Stretching zero-point energy of FPCl

Consider the 2 bonds of FPCl, leaving out all other motion: 1 is P–F (1.600 Å, a = 1.97 Å⁻¹); 2 is P–Cl (2.051 Å, a = 1.55 Å⁻¹). With Δrᵢ a bond's extension and aᵢ its Morse parameter, let xᵢ = aᵢΔrᵢ ∈ ℝ, pᵢ = −i∂/∂xᵢ and yᵢ = 1 − exp(−xᵢ). Wilson's kinetic matrix and B3LYP/def2-TZVPP force constants, rounded and without couplings under 0.4%, give symmetric matrices g and f. In cm⁻¹, H = p·gp + y·fy, with

p·gp = 5.56p₁² + 2.47p₂² − 0.62p₁p₂,
y·fy = 30700y₁² + 26500y₂² + 5700y₁y₂.

Bound its lowest eigenvalue E. All claims are about this model, not about experiment.

Bounds, including any figure marked "at least" or "at most", are rounded outwards (lower ones down, upper ones up); within lower bounds, ε and d·η/2 are rounded up, and the bonds' energies down, while the full N is shrunk slightly. The percentages below come from the printed numbers.

Uncoupled, each bond would be a Morse oscillator with energy √(gᵢᵢfᵢᵢ) − gᵢᵢ/4, in all 411.759 + 255.224 = 666.983. Since |2gᵢⱼpᵢpⱼ| ≤ ε(gᵢᵢpᵢ² + gⱼⱼpⱼ²) for ε = |gᵢⱼ|/√(gᵢᵢgⱼⱼ), and likewise for f, paying for the cross terms leaves the shares (0.916, 0.916) of the gᵢᵢ and (0.9, 0.9) of the fᵢᵢ. So E ≥ 373.85 + 231.72 = 605.57, and with one quantum in bond 2 the next level is at least 1065.64.

Completing a square with any vector field F(x) gives p·gp ≥ div F − F·g⁻¹F. Take F = N(y − η) for a matrix N with diagonal d, so that div F = Σdᵢ(1 − yᵢ), and put η = f⁻¹d/2. What remains is a quadratic form, and

E ≥ tr N − d·η/2 whenever f − Nᵀg⁻¹N ⪰ 0.

For N = diag(408.7, 252.1) that matrix has the pivots 446, 9.77, and E ≥ 660.8 − 1.80. The choice N = √(gf) makes the matrix vanish. Its trace is half the sum of the harmonic frequencies 508.9, 823.7, which before their rounding is at least 666.3229. It has d = (412.13, 254.19) and η = (0.00633, 0.00412), whose unrounded values give d·η/2 ≤ 1.8275. A rounded version that passes the test exactly is N = [412.12, 11.45; −3.72, 254.19], which gives 664.482.

From above, take the product of exp(−bᵢ(1 − mᵢ)xᵢ + bᵢyᵢ), with b = (74.31, 103.6) and means ⟨y⟩ = m = (0.00634, 0.00414). Its energy is 332.69 (kinetic) + 332.62 (variances) + 1.84 (m·fm). Ritz's method multiplies it by polynomials in y. Each distance below is to the best opposite bound, 664.500747 or 664.500766, relative to the anharmonic correction 1.8275.

method | bound | distance | time
N diagonal | ≥ 659.00 | 301% | 20 ms
N full (4 entries) | ≥ 664.4954 | 0.29% | 2 ms
degree 0 (1 function) | ≤ 667.2 | 148% | 10 ms
degree 2 (6 functions) | ≤ 664.524 | 1.3% | 20 ms
degree 4 (15 functions) | ≤ 664.50101 | 0.014% | 20 ms
degree 6 (28 functions) | ≤ 664.500766 | 0.0010% | 20 ms

Temple's inequality, with the variance 0.007219 at degree 6 and the next level's bound 1065.64, gives E ≥ 664.500747. That beats the full N. So 664.500747 ≤ E ≤ 664.500766 for FPCl, and the uncoupled value is too high by at least 2.4.

Relative to the diagonal, bonds 1 and 2 are coupled by −0.084 in g and 0.100 in f, and their y's have correlation −0.089 in the Ritz state. Ignoring it costs at most 5.6 from below (N diagonal) and at most 2.7 from above (a product).

Gaps and ratios use the printed bounds unless stated. Intermediate decimals and uncertified values are each rounded from full precision. The final lower bound is from Temple's inequality. The rounded N that is printed proves less.